30 free fermions in a polyomino of 13 squares

· · A · ·
B C D E ·
F G H I J
K L M · ·

A to M are unit squares. Spinless fermions fill the lowest 30 levels λₙ of the continuum −∇² in their union, which has hard walls. Bound each level and the total energy. How sharp is Yang's inequality?

Bounds are rounded outwards (lower ones down, upper ones up). Gaps and percentages come from the printed bounds.

With area 13, the Li–Yau bound on the sum is 2π×30²/13 ≥ 434.9. Cutting the region into rectangles, and freeing each side that isn't entirely wall, lowers every level. A rectangle's levels are π² times the sum of (half-waves/length)² along x and y:

piece | size | hard on | levels/π²
A | 1×1 | left, right, top | 1 + (1/2)² = 5/4; 1 + (3/2)² = 13/4; too high: 2² + (1/2)² = 17/4
BCDFGHKLM | 3×3 | left, bottom | (1/6)² + (1/6)² = 1/18; (1/6)² + (1/2)² = 5/18; (1/2)² + (1/6)² = 5/18; (1/2)² + (1/2)² = 1/2; (1/6)² + (5/6)² = 13/18; (5/6)² + (1/6)² = 13/18; (1/2)² + (5/6)² = 17/18; (5/6)² + (1/2)² = 17/18; (1/6)² + (7/6)² = 25/18; (5/6)² + (5/6)² = 25/18; (7/6)² + (1/6)² = 25/18; (1/2)² + (7/6)² = 29/18; (7/6)² + (1/2)² = 29/18; (5/6)² + (7/6)² = 37/18; (7/6)² + (5/6)² = 37/18; (1/6)² + (3/2)² = 41/18; (3/2)² + (1/6)² = 41/18; (1/2)² + (3/2)² = 5/2; (3/2)² + (1/2)² = 5/2; (7/6)² + (7/6)² = 49/18; (5/6)² + (3/2)² = 53/18; (3/2)² + (5/6)² = 53/18; too high: (1/6)² + (11/6)² = 61/18
EI | 1×2 | bottom, top | 0 + (1/2)² = 1/4; 0 + 1 = 1; 1 + (1/2)² = 5/4; 1 + 1 = 2; 0 + (3/2)² = 9/4; 1 + (3/2)² = 13/4; too high: 0 + 2² = 4
J | 1×1 | right, bottom, top | (1/2)² + 1 = 5/4; (3/2)² + 1 = 13/4; too high: (1/2)² + 2² = 17/4

Hard partitions raise every level:

piece | size | levels/π²
A, E | 1×1 | 1 + 1 = 2; too high: 1 + 2² = 5
BCDFGHKLM | 3×3 | (1/3)² + (1/3)² = 2/9; (1/3)² + (2/3)² = 5/9; (2/3)² + (1/3)² = 5/9; (2/3)² + (2/3)² = 8/9; (1/3)² + 1 = 10/9; 1 + (1/3)² = 10/9; (2/3)² + 1 = 13/9; 1 + (2/3)² = 13/9; (1/3)² + (4/3)² = 17/9; (4/3)² + (1/3)² = 17/9; 1 + 1 = 2; (2/3)² + (4/3)² = 20/9; (4/3)² + (2/3)² = 20/9; 1 + (4/3)² = 25/9; (4/3)² + 1 = 25/9; (1/3)² + (5/3)² = 26/9; (5/3)² + (1/3)² = 26/9; (2/3)² + (5/3)² = 29/9; (5/3)² + (2/3)² = 29/9; (4/3)² + (4/3)² = 32/9; 1 + (5/3)² = 34/9; (5/3)² + 1 = 34/9; (1/3)² + 2² = 37/9; 2² + (1/3)² = 37/9; too high: (2/3)² + 2² = 40/9
IJ | 2×1 | (1/2)² + 1 = 5/4; 1 + 1 = 2; (3/2)² + 1 = 13/4; (1/2)² + 2² = 17/4; too high: 1 + 2² = 5

Crouzeix–Raviart levels μₙ on triangles of diameter at most h give 1/λₙ ≤ 1/μₙ + (0.1893h)² (Liu). This proves λ₃₃ ≥ 39.8, which lets the Lehmann–Goerisch method turn 32 piecewise polynomial Ritz functions into lower bounds. Level by level, there are four lower bounds and two upper ones:

n | ≥ cut | ≥ enclosing 5×4 box | ≥ Liu | ≥ Lehmann | ≤ Ritz | ≤ partitioned
1 | 0.54 | 1.01 | 1.87 | 1.8813 | 1.8814 | 2.20
2 | 2.46 | 2.19 | 3.83 | 3.8524 | 3.8525 | 5.49
3 | 2.74 | 2.86 | 5.30 | 5.3247 | 5.3248 | 5.49
4 | 2.74 | 4.04 | 6.56 | 6.5881 | 6.5882 | 8.78
5 | 4.93 | 4.16 | 7.92 | 7.9801 | 7.9802 | 10.97
6 | 7.12 | 5.94 | 9.93 | 9.9966 | 9.9967 | 10.97
7 | 7.12 | 6.02 | 10.40 | 10.4750 | 10.4751 | 12.34
8 | 9.32 | 6.93 | 11.50 | 11.5721 | 11.5722 | 14.26
9 | 9.32 | 7.13 | 12.66 | 12.7521 | 12.7522 | 14.26
10 | 9.86 | 8.78 | 14.18 | 14.2626 | 14.2627 | 18.65
11 | 12.33 | 9.10 | 14.94 | 15.0590 | 15.0591 | 18.65
12 | 12.33 | 10.26 | 15.46 | 15.5649 | 15.5650 | 19.74
13 | 12.33 | 10.48 | 17.50 | 17.6419 | 17.6420 | 19.74
14 | 13.70 | 11.44 | 18.43 | 18.6027 | 18.6029 | 19.74
15 | 13.70 | 11.86 | 19.60 | 19.7392 | 19.7393 | 19.74
16 | 13.70 | 12.33 | 20.39 | 20.5942 | 20.5944 | 21.94
17 | 15.90 | 13.42 | 21.00 | 21.1948 | 21.1949 | 21.94
18 | 15.90 | 14.82 | 23.09 | 23.3376 | 23.3378 | 27.42
19 | 19.73 | 15.42 | 23.81 | 24.1035 | 24.1038 | 27.42
20 | 20.28 | 15.81 | 25.25 | 25.5185 | 25.5187 | 28.52
21 | 20.28 | 16.18 | 26.89 | 27.2206 | 27.2209 | 28.52
22 | 22.20 | 16.67 | 27.69 | 28.0141 | 28.0145 | 31.81
23 | 22.48 | 17.00 | 28.78 | 29.1257 | 29.1263 | 31.81
24 | 22.48 | 18.97 | 29.05 | 29.4815 | 29.4819 | 32.08
25 | 24.67 | 19.73 | 29.67 | 30.0777 | 30.0783 | 35.10
26 | 24.67 | 19.76 | 32.17 | 32.6472 | 32.6487 | 37.29
27 | 26.86 | 19.96 | 32.90 | 33.3541 | 33.3555 | 37.29
28 | 29.06 | 21.73 | 33.99 | 34.4998 | 34.5017 | 40.58
29 | 29.06 | 21.81 | 35.19 | 35.6953 | 35.6993 | 40.58
30 | 32.07 | 22.60 | 36.43 | 37.0405 | 37.0464 | 41.95

Below, bracketing sums the cut and partitioned columns, and the finer Liu row and the last row sum theirs. The other rows are separate runs. Rows with a polynomial degree use Lehmann–Goerisch and Ritz, on meshes that are plain or graded towards the re-entrant corners. Liu's totals are compared with the last upper bound.

method | size | total ≥ | total ≤ | gap/upper | time
bracketing | 4 and 4 pieces | 459 | 686 | 33% | –
Liu, h = 0.35 | 588 edges | 515.1 | – | 15% | 0.1 s
Liu, h = 0.088 | 9840 edges | 596.3 | – | 1.1% | 2.0 s
degree 2 | 173 functions | no bound, as Ritz value 32 is 42.57 | 638.7 | – | 10 ms
degree 3 | 415 functions | no bound, as Ritz value 32 is 39.91 | 605.8 | – | 20 ms
degree 3, graded | 823 functions | no bound, as Ritz value 32 is 39.84 | 604.9 | – | 40 ms
degree 5, graded | 3531 functions | 603.197 | 603.218 | 0.0035% | 0.3 s

In the plane, Yang's second inequality limits each level to three times the mean of those before it. For n = 2 to 30, the Ritz values make that at most 5.65, 8.61, 11.1, 13.3, 15.4, 17.9, 19.8, 21.7, 23.5, 25.5, 27.3, 28.9, 30.7, 32.5, 34.3, 36.0, 37.7, 39.5, 41.2, 43.0, 44.8, 46.6, 48.4, 50.0, 51.6, 53.4, 55.2, 56.9, 58.6. It comes closest at n = 2, where Lehmann's bound is 68% of the limit.